Casimir bounds for Ni₁₀ as a 10-site fragment of the body-centred cubic lattice

All 10 sites are Ni²⁺ (s = 1). H = Σ J Sᵢ·Sⱼ over 14 bonds (model values, cm⁻¹):
J = 12 on 1–3, 1–5, 2–4, 2–6, 3–7, 3–8, 4–9, 4–10, 5–7, 5–8, 6–9, 6–10
J = −4 on 4–7, 5–10
Bound E₀, the lowest of its 59,049 energies, by splitting H into solvable pieces.

Bounds are rounded outwards (lower ones down, upper ones up). Gaps, the slack and its shares come from the printed numbers.

If H is a sum of pieces, E₀ is at least the sum of their lowest eigenvalues. S(A) sums the spins on the sites A, so S(A)² = Σ s(s+1) + 2Σ Sᵢ·Sⱼ. Two such spins of sizes a and b, coupled to c (written a ⊗ b → c), have S(A)·S(B) = [c(c+1) − a(a+1) − b(b+1)]/2. Images are under the 8 symmetries generated by (2 9) and (1 2)(3 6)(4 5)(7 10)(8 9).

Minimizing each bond, E₀ ≥ −12×12×1×(1 + 1) − 2×4×1×1 = −296. That would need S₃·S(1,7,8) = −3×2 = −6, below its minimum −4.

A star is a site with some of its neighbours. A linear program shares the couplings among stars:
  12 S₃·S(1,7,8) ≥ −12×1×(3 + 1) = −48; likewise S₆·S(2,9,10)
  12 S₄·S(2,9,10) ≥ −12×1×(3 + 1) = −48; likewise S₅·S(1,7,8)
  −4 S₄·S₇ ≥ −4×1×1 = −4; likewise S₅·S₁₀
So E₀ ≥ −2×48 − 2×48 − 2×4 = −200. Bicliques such as S(3,5)·S(1,7,8) gain nothing.

Any state's mean energy bounds E₀ from above. A collinear state with 2, 3, 5, 9, 10 down satisfies every bond and gives −12×12 − 2×4 = −152. In a coupled state Sᵢ acts as gᵢS(A) (projection theorem), with g = 1 at first. Joining A to B adds the energy K times the product S(A)·S(B), where K = Σ J gᵢgⱼ over the bonds between them:
  Align S(1,7,8) to 3: g = 1/3.
  Align S(2,9,10) to 3: g = 1/3.
  Align S(3,5) to 2: g = 1/2.
  Align S(4,6) to 2: g = 1/2.
  S(1,7,8) with S(3,5), 3 ⊗ 2 → 1: product (2 − 12 − 6)/2 = −8, K = 6×12×(1/3)×(1/2) = 12, energy −96; g scales by (12 − 8)/2 = 2 and −1.
  S(2,9,10) with S(4,6), 3 ⊗ 2 → 1: product (2 − 12 − 6)/2 = −8, K = 6×12×(1/3)×(1/2) = 12, energy −96; g scales by (12 − 8)/2 = 2 and −1.
  S(1,3,5,7,8) with S(2,4,6,9,10), 1 ⊗ 1 → 0: product (0 − 2 − 2)/2 = −2, K = −2×4×(−1/2)×(2/3) = 8/3, energy −16/3.
So E₀ ≤ −2×96 − 16/3 = −592/3, with S = 0.

method | certified E₀ | relative gap to −197.799
14 bonds | ≥ −296.00 | 50%
+ 42 stars | ≥ −200.00 | 1.1%
+ 9 bicliques | ≥ −200.00 | 1.1%
+ mixtures of S(A)², S(B)², S(A)·S(B) (0.3 s) | ≥ −200.00 | 1.1%
SDP, ⟨O†O⟩ ≥ 0 for O linear in the spins (17 moments, <0.1 s) | ≥ −304.01 | 54%
SDP, O quadratic (290 moments, 0.3 s) | ≥ −197.859 | 0.030%
collinear | ≤ −152.00 | 23%
coupled | ≤ −197.33 | 0.24%
matrix-product state (24 multiplets kept, S = 0, 0.6 s) | ≤ −197.799 | 0

Uncertified ⟨Sᵢ·Sⱼ⟩, averaged over images, in the matrix-product state (coupled state in brackets): −1.347 (−1.333) on 1–3, −1.342 (−1.333) on 1–5, −1.302 (−1.333) on 3–7, 0.773 (0.667) on 4–7, −1.305 (−1.333) on 4–10. The last split's slack, −197.799 + 200 = 2.201, divides among its pieces by how far their means in that state (from unrounded correlations) exceed their minima:
piece | mean | minimum | share with images
−4 S₄·S₇ | −3.09 | −4 | 83%
12 S₄·S(2,9,10) | −47.864 | −48 | 12%
12 S₃·S(1,7,8) | −47.944 | −48 | 5%